Magnetization steps of spins 1/2 on a 10-site fragment of the kagome lattice

All 10 sites have spin s = 1/2. H = Σ J Sᵢ·Sⱼ over 13 bonds:
J = 1 on 1–2, 2–4, 2–5, 3–6, 3–7, 4–5, 5–6, 5–8, 6–7, 6–8, 8–9, 8–10, 9–10
Bound the lowest energy E(S) of each total spin. With M the total Sᶻ, which M are provably the ground state's in H − hM?

Bounds on E(S) are rounded outwards (lower ones down, upper ones up), and the largest ε is rounded up. Gaps, steps and percentages come from the printed numbers.

The polarized state has E(5) = 13×0.25 = 3.25. A magnon Σ uᵢS⁻ᵢ lowers this by ε if εuᵢ = Σⱼ J sⱼ(uᵢ − uⱼ). Here Σⱼ J sⱼ is 0.5 on {1}, 1.5 on {2}, 1 on {3,4,7,9,10} and 2 on {5,6,8}, which leads to ε(ε − 3/2)³(ε² − 3ε + 3/4)(ε⁴ − (11/2)ε³ + (37/4)ε² − (39/8)ε + 5/8) = 0. The largest ε is the top root of ε⁴ − (11/2)ε³ + (37/4)ε² − (39/8)ε + 5/8, just under 2.7544. Magnons are bosons whose hard cores and SᶻSᶻ repulsion (J > 0) only raise the energy, so E(5 − k) ≥ 3.25 − 2.7544k, and ε is the saturation field.

For S = 2, split H − 1.2M into solvable pieces, whose minima add up to a lower bound. S(A) sums the spins on the sites A, and a ⊗ b → c gives the sizes of two spins and of their sum. M′ is a piece's own M:
  0.6 S₄·S₅ − 0.6M′ is least at 1/2 ⊗ 1/2 → 0: 0.6×(−0.75) − 0.6×0 = −0.45
  0.4 S₂·S(1,4) − 0.6M′ is least at 1/2 ⊗ 1 → 1/2: 0.4×(−1) − 0.6×(1/2) = −0.7
  0.4 S₂·S(1,5) − 0.6M′ is least at 1/2 ⊗ 1 → 1/2: 0.4×(−1) − 0.6×(1/2) = −0.7
  0.2 S₂·S(1,4,5) is least at 1/2 ⊗ 3/2 → 1: 0.2×(−1.25) = −0.25
  0.2 S(2,4,5)² is least at spin 1/2: 0.2×0.75 = 0.15
  0.5 S(3,6,7)² − 1.2M′ is least at spin 1/2: 0.5×0.75 − 1.2×(1/2) = −0.225; likewise S(8,9,10)²
  0.5 S(5,6,8)² is least at spin 1/2: 0.5×0.75 = 0.375
Bonds in several pieces get their full J: 2×0.4 + 0.2 = 1 on 1–2, 2–4, 2–5; 0.6 + 0.4 = 1 on 4–5 (and bonds equivalent by symmetry). The pieces' fields total 2×0.6 = 1.2 on 1, 2, 4, 5; 1.2 on 3, 6…10. Subtract the squares' s(s+1) terms, 3.825. The sum is −0.45 − 0.7 − 0.7 − 0.25 + 0.15 − 2×0.225 + 0.375 − 3.825 = −5.85, so at M = S, E(S) ≥ −5.85 + 1.2S.

A moment bound minimizes ⟨H⟩ requiring only ⟨O†O⟩ ≥ 0 for spin polynomials O of a given degree (at degree 3, scalars and vectors on connected sites), and that S² acts as S(S+1) in the moments used. From degree 2 it also uses two facts about a sector's lowest state: ⟨[H, Sᵢ·Sⱼ×Sₖ]⟩ = 0, and ⟨[O, [H, O]]⟩ ≥ 0 for O = Σ c Sᵢ·Sⱼ. At S = 2 the sizes are 19 (<0.1 s), 177 (0.1 s) and 282 (0.2 s) moments. Certified bounds on E(S), with the pieces retuned for each S:
S | multiplets | magnons ≥ | pieces ≥ | degree 1 ≥ | degree 2 ≥ | degree 3 ≥ | trial ≤
4 | 9 | 0.495 | 0.250 | −2.892 | 0.489 | 0.495 | 0.496
3 | 35 | −2.259 | −1.950 | −4.126 | −1.522 | −1.492 | −1.490
2 | 75 | −5.014 | −3.450 | −4.833 | −2.931 | −2.878 | −2.872
1 | 90 | −7.768 | −3.750 | −5.200 | −3.498 | −3.437 | −3.431
0 | 42 | −10.522 | −3.750 | −5.126 | −3.751 | −3.751 | −3.749

Relative to the spectrum's width, about 3.25 + 3.749 = 6.999, the worst gaps to the trial energies are 96.8% for magnons (at S = 0), 8.3% for pieces (at S = 2), 48% for degree 1 (at S = 4), 0.96% for degree 2 (at S = 1) and 0.086% for degree 3 (at S = 1).

M = S is lowest wherever its trial energy − hS is below the lower bound − hS′ of every other spin S′. That proves these steps below saturation:
  M = 0 between h = 0 and −3.437 + 3.749 = 0.312
  M = 1 between h = −3.431 + 3.75 = 0.319 and −2.878 + 3.431 = 0.553
  M = 2 between h = −2.872 + 3.437 = 0.565 and −1.492 + 2.872 = 1.38
  M = 3 between h = −1.49 + 2.878 = 1.388 and 0.495 + 1.49 = 1.985
  M = 4 between h = 0.496 + 1.492 = 1.988 and 3.25 − 0.496 = 2.754
The widest of these, at 2/5 of the full M, spans 30% of the saturation field.